Testing a trial state with one node for a Hulthén potential with exponential terms

(a) A particle in three dimensions has H = −∇² + V with V = −10/(e^r − 1) − e^(−r) (ħ²/2m = 1). E₀ < E₁ < … are its levels among s states. On u = rψ, with u(0) = 0, H acts as −u″ + Vu. Put z = 1 − e^(−r) ∈ (0, 1), so that z′ = 1 − z and V = −10/z + 9 + z. The state u = (z − 3/10)φ with φ = z e^(−5r) has as many nodes as the eigenfunction of E₁, and mean energy C. Prove or refute the claim E₁ ≤ C.
(b) As in (a), with V = −10/(e^r − 1) − 10e^(−r) (which becomes 10z − 10/z).

Bounds are rounded outwards (lower ones down, upper ones up), and C is rounded towards E₁. Gaps and percentages come from the rounded numbers as printed.

(a) The variational principle covers the trial state only if it is orthogonal to the exact lowest state. Here u′/φ = −3/(10z) + 19/5 − 7z. Averaging over the normalized φ², ⟨zⁿ⁺¹⟩/⟨zⁿ⟩ = (n + 3)/(n + 13), so ⟨1/z²⟩ = 66, ⟨1/z⟩ = 6, ⟨z⟩ = 3/13, ⟨z²⟩ = 6/91 and ⟨z³⟩ = 2/91. Then
  norm = ⟨9/100 − 3z/5 + z²⟩ = 9/100 − 9/65 + 6/91 = 159/9100
  kinetic = ⟨9/(100z²) − 57/(25z) + 466/25 − 266z/5 + 49z²⟩ = 297/50 − 342/25 + 466/25 − 798/65 + 42/13 = 241/130
  potential = ⟨−9/(10z) + 681/100 − 1531z/100 + 42z²/5 + z³⟩ = −27/5 + 681/100 − 4593/1300 + 36/65 + 2/91 = −704/455
so C = (241/130 − 704/455)/(159/9100) = 930/53 > 17.5471.

The Hulthén potential V₀ = −31/(3z) has levels eₙ = −(31/3 + (n + 1)²)²/(2n + 2)² while (n + 1)² < 31/3, and a continuum from −31/3. Since
  z(V − V₀ − 71/7) = 1/3 − 8z/7 + z² = (z − 4/7)² + 1/147 ≥ 0
min–max gives E₁ ≥ −1849/144 + 71/7 = −2719/1008.

A second Ritz value is always an upper bound. Take φ = z e^(−3r/2) and the orthogonal χ = (z − 1/2)φ. Matrix elements are taken as (g, Hh) = ∫(g′h′ + Vgh). Averaging over the normalized φ², ⟨zⁿ⁺¹⟩/⟨zⁿ⟩ = (n + 3)/(n + 6), so ⟨1/z²⟩ = 10, ⟨1/z⟩ = 5/2, ⟨z⟩ = 1/2, ⟨z²⟩ = 2/7 and ⟨z³⟩ = 5/28. Then
  (φ, Hφ) = ⟨1/z² − 15/z + 61/4 + z⟩ = 10 − 75/2 + 61/4 + 1/2 = −47/4
  (φ, Hχ) = ⟨−1/(2z²) + 19/(2z) − 209/8 + 69z/4 + z²⟩ = −5 + 95/4 − 209/8 + 69/8 + 2/7 = 43/28
  (χ, Hχ) = ⟨1/(4z²) − 23/(4z) + 421/16 − 83z/2 + 81z²/4 + z³⟩ = 5/2 − 115/8 + 421/16 − 83/4 + 81/14 + 5/28 = −39/112
  ‖χ‖² = ⟨1/4 − z + z²⟩ = 1/4 − 1/2 + 2/7 = 1/28
The Ritz values solve (E + 47/4)(E + 39/4) = 1849/28, so E₀ ≤ −43/4 − √(1² + 1849/28) < −18.9375 and E₁ ≤ −43/4 + √(1² + 1849/28) = √13139/14 − 43/4 < −2.5624. That is less than C, so the claim is true here.

So −2.6975 ≤ E₁ ≤ −2.5624, a gap of 0.73% of the spacing E₁ − E₀ (18.4). Numerically (uncertified) E₁ ≈ −2.56746. On the same scale the lower bound misses it by 0.71%, and the upper by 0.028%.

(b) Here u′/φ = −3/(10z) + 19/5 − 7z. Averaging over the normalized φ², ⟨zⁿ⁺¹⟩/⟨zⁿ⟩ = (n + 3)/(n + 13), so ⟨1/z²⟩ = 66, ⟨1/z⟩ = 6, ⟨z⟩ = 3/13, ⟨z²⟩ = 6/91 and ⟨z³⟩ = 2/91. Then
  norm = ⟨9/100 − 3z/5 + z²⟩ = 9/100 − 9/65 + 6/91 = 159/9100
  kinetic = ⟨9/(100z²) − 57/(25z) + 466/25 − 266z/5 + 49z²⟩ = 297/50 − 342/25 + 466/25 − 798/65 + 42/13 = 241/130
  potential = ⟨−9/(10z) + 6 − 91z/10 − 6z² + 10z³⟩ = −27/5 + 6 − 21/10 − 36/91 + 20/91 = −305/182
so C = (241/130 − 305/182)/(159/9100) = 540/53 > 10.18.

The Hulthén potential V₀ = −13/z has levels eₙ = −(13 + (n + 1)²)²/(2n + 2)² while (n + 1)² < 13, and a continuum from −13. Since
  z(V − V₀ − 120/11) = 3 − 120z/11 + 10z² = 10(z − 6/11)² + 3/121 ≥ 0
min–max gives E₁ ≥ −289/16 + 120/11 = −1259/176.

Take φ = z e^(−2r) and the orthogonal χ = (z − 3/7)φ. Averaging over the normalized φ², ⟨zⁿ⁺¹⟩/⟨zⁿ⟩ = (n + 3)/(n + 7), so ⟨1/z²⟩ = 15, ⟨1/z⟩ = 3, ⟨z⟩ = 3/7, ⟨z²⟩ = 3/14 and ⟨z³⟩ = 5/42. Then
  (φ, Hφ) = ⟨1/z² − 16/z + 9 + 10z⟩ = 15 − 48 + 9 + 30/7 = −138/7
  (φ, Hχ) = ⟨−3/(7z²) + 62/(7z) − 167/7 + 54z/7 + 10z²⟩ = −45/7 + 186/7 − 167/7 + 162/49 + 15/7 = 85/49
  (χ, Hχ) = ⟨9/(49z²) − 228/(49z) + 1117/49 − 1688z/49 + 52z²/7 + 10z³⟩ = 135/49 − 684/49 + 1117/49 − 5064/343 + 78/49 + 25/21 = −401/1029
  ‖χ‖² = ⟨9/49 − 6z/7 + z²⟩ = 9/49 − 18/49 + 3/14 = 3/98
The Ritz values solve (E + 138/7)(E + 802/63) = 14450/147, so E₀ ≤ −146/9 − √((220/63)² + 14450/147) = −146/9 − 5√358/9 < −26.73 and E₁ ≤ −146/9 + √((220/63)² + 14450/147) = 5√358/9 − 146/9 < −5.71. That is less than C, so the claim is true here.

So −7.16 ≤ E₁ ≤ −5.71, a gap of 6.6% of the spacing E₁ − E₀ (22.0). Numerically (uncertified) E₁ ≈ −5.779. On the same scale the lower bound misses it by 6.3%, and the upper by 0.31%.